The ⁷P terms of g¹⁰ with a reversed quadrupole force: a test of Hund's first rule by pair counting

Ten electrons occupy the 18 states of one l = 4 shell, without spin–orbit coupling. With n_λ the number of pairs of orbital angular momentum λ,
H = 79 n₀ − 100 n₁ − 46 n₂ − 53 n₃ + 23 n₄ + 31 n₅ + 72 n₆ − 2 n₇ − 38 n₈,
scaled and rounded from Coulomb repulsion on a sphere's surface, with the monopole part dropped and the quadrupole part reversed. Bound E, the lowest of the two ⁷P terms, and compare it with the term that Hund's rules pick.

Bounds are rounded outwards (lower ones down, upper ones up), the certificate's collected terms down, and the distance to Hund's term down. Gaps and percentages come from the printed numbers.

Hund's term ⁹G occurs once and contains the determinant with m = 4, …, −4 up and m = 4 down. That has n₀ = 1/9, n₁ = 10/3, n₂ = 5/9, n₃ = 70/9, n₄ = 1, n₅ = 110/9, n₆ = 13/9, n₇ = 50/3 and n₈ = 17/9, so E(⁹G) ≈ −361.56.

Minimizing ⟨H⟩ over mean n_λ ≥ 0, under conditions that every state obeys, bounds E from below. Of the 45 pairs, spin 3 makes Y = n₁ + n₃ + n₅ + n₇ = S(S + 1)/2 + 3·10·8/8 = 36 triplets. L = 1 fixes X = 2 n₁ + 6 n₂ + 12 n₃ + 20 n₄ + 30 n₅ + 42 n₆ + 56 n₇ + 72 n₈ at 2 + 10·8·20 = 1602. So E ≥ −2341.4, at n₁ = 59/3, n₇ = 49/3 and n₈ = 9. The squares of the charge and spin multipoles of rank k ≤ 8 can't be negative: G_k = 10 + 2 Σ R_k n_λ ≥ 0 and G′_k = 30 + 2 (Σ_(λ odd) − 3 Σ_(λ even)) R_k n_λ ≥ 0, with the 6j symbol R_k = 9(−1)^λ{4 4 λ; 4 4 k}. The eight holes form pairs too. In a channel of w = 2λ + 1 (singlet) or 3(2λ + 1) (triplet) states, reordering the operators counts h_λ = n_λ + w(1 − 2·10/18) ≥ 0 of them, so n₀ ≥ 1/9, n₁ ≥ 1, n₂ ≥ 5/9, n₃ ≥ 7/3, n₄ ≥ 1, n₅ ≥ 11/3, n₆ ≥ 13/9, n₇ ≥ 5 and n₈ ≥ 17/9. With v particles unpaired (the seniority), the quasi-spin Casimir gives n₀ = (10 − v)(10 − v)/36. The levels divide into 1 with v = 6 and 1 with v = 8, so n₀ ≤ 4/9.

Each step imposes the violated condition that raises the bound most. Only the closest runners-up are named, and bounds come from the unrounded minima.
1. G₈ = 10 + (24310 n₀ − 19448 n₁ + 12376 n₂ − 6188 n₃ + 2380 n₄ − 680 n₅ + 136 n₆ − 17 n₇ + n₈)/12155 is −21.5 there. Imposing G₈ ≥ 0 gives E ≥ −1556.3, at n₂ ≈ 1.29, n₃ ≈ 22.19, n₇ ≈ 13.81 and n₈ ≈ 7.71. In its place, G₃ (which was −30) would give −1873.8, G′₃ (which was −28) would give −1900.3 and G′₁ (which was −38) would give −2023.8.
2. Imposing n₅ ≥ 11/3 gives E ≥ −1359.5, at n₂ ≈ 0.789, n₃ ≈ 20.79, n₅ = 11/3, n₇ ≈ 11.55 and n₈ ≈ 8.21. In its place, n₆ ≥ 13/9 would give −1367.1, n₄ ≥ 1 would give −1465.7 and G₄ (which was −21) would give −1512.7.
3. Imposing n₆ ≥ 13/9 gives E ≥ −1170.2, at n₂ ≈ 0.499, n₃ ≈ 20.24, n₅ = 11/3, n₆ = 13/9, n₇ ≈ 12.10 and n₈ ≈ 7.06. In its place, n₄ ≥ 1 would give −1268.8.
4. Imposing n₄ ≥ 1 gives E ≥ −1079.6, at n₂ ≈ 0.0515, n₃ ≈ 19.73, n₄ = 1, n₅ = 11/3, n₆ = 13/9, n₇ ≈ 12.61 and n₈ ≈ 6.50. In its place, G₄ (which was −14) would give −1153.7.
5. G₄ = 10 + (2002 n₀ + 1001 n₁ − 299 n₂ − 949 n₃ − 467 n₄ + 581 n₅ + 721 n₆ − 784 n₇ + 196 n₈)/1001 is −14.6 there. Imposing G₄ ≥ 0 gives E ≥ −1062.7, at n₁ ≈ 7.90, n₂ ≈ 4.38, n₃ ≈ 3.53, n₄ = 1, n₅ = 11/3, n₆ = 13/9, n₇ ≈ 20.90 and n₈ ≈ 2.17. In its place, n₀ ≥ 1/9 would give −1068.9.
6. G₃ = 10 − (770 n₀ + 539 n₁ + 167 n₂ − 191 n₃ − 365 n₄ − 245 n₅ + 119 n₆ + 392 n₇ − 196 n₈)/385 is −18.5 there. Imposing G₃ ≥ 0 gives E ≥ −845.5, at n₁ ≈ 4.52, n₂ ≈ 1.95, n₃ ≈ 8.85, n₄ = 1, n₅ ≈ 7.85, n₆ = 13/9, n₇ ≈ 14.78 and n₈ ≈ 4.60. In its place, n₀ ≥ 1/9 would give −1052.8.
7. Imposing n₀ ≥ 1/9 gives E ≥ −842.8, at n₀ = 1/9, n₁ ≈ 4.49, n₂ ≈ 1.78, n₃ ≈ 9.06, n₄ = 1, n₅ ≈ 7.71, n₆ = 13/9, n₇ ≈ 14.74 and n₈ ≈ 4.67.
Now all 25 hold. For a certificate, subtract the conditions with rounded multipliers, collect terms, and give all 45 pairs the lowest coefficient:
H ≥ H − 63.319 G₈ − 126.95 h₆ − 99.087 h₄ − 26.487 G₄ − 11.709 G₃ − 24.678 h₀ − 91.623 (Y − 36) − 0.73223 (X − 1602)
≥ 3741.511 − 101.872 n₀ − 101.872 n₁ − 101.873 n₂ − 101.873 n₃ − 101.874 n₄ − 101.873 n₅ − 101.872 n₆ − 101.873 n₇ − 101.873 n₈
≥ 3741.511 − 45·101.874 ≥ −842.9. The unrounded certificate, which isn't printed, proves the stronger −842.8.

The best ⁷P vector in 28 determinants, with n_λ ≈ 0.23, 3.07, 0.96, 7.87, 2.49, 11.03, 1.79, 14.03, 3.52, gives E ≤ −383.4. Its excess of 459.5 over −842.9 comes from the certificate's terms (multiplier times value in the unrounded state), led by 63.319·2.39 for G₈ (33%), 99.087·1.49 for h₄ (32%), 11.709·5.07 for G₃ (13%), 26.487·2.02 for G₄ (12%) and 126.95·0.350 for h₆ (10%). The linear program (4 ms) leaves a gap of 2107% of 21.8, that vector's distance to ⁹G. For O cubic in the fermion operators, O†O + OO† ≥ 0 has no three-body part. These T1 and T2 conditions (0.1 s) raise the bound to −651.2 (gap 1228%).
So −289.7 ≤ E − E(⁹G) ≤ −21.8, with the lower bound from the run with T1 and T2, whose own certificate isn't printed. The trial state proves that ⁹G isn't the ground term.

Lower and upper bounds on the lowest term of each of these types, measured from ⁹G:
term | how many | linear program | + T1, T2 | at most
⁷P | 2 | −481.3 | −289.7 | −21.8
⁷D | 2 | −478.4 | −284.3 | −17.4
⁷F | 4 | −474.0 | −283.3 | −99.4
⁷G | 3 | −468.1 | −271.1 | −18.1
⁷H | 4 | −460.8 | −253.1 | −95.5
⁷I | 3 | −452.0 | −230.4 | 22.3
⁷K | 3 | −441.8 | −203.9 | −33.6
⁷L | 2 | −430.0 | −173.1 | −4.4
⁷M | 2 | −416.9 | −138.1 | 56.2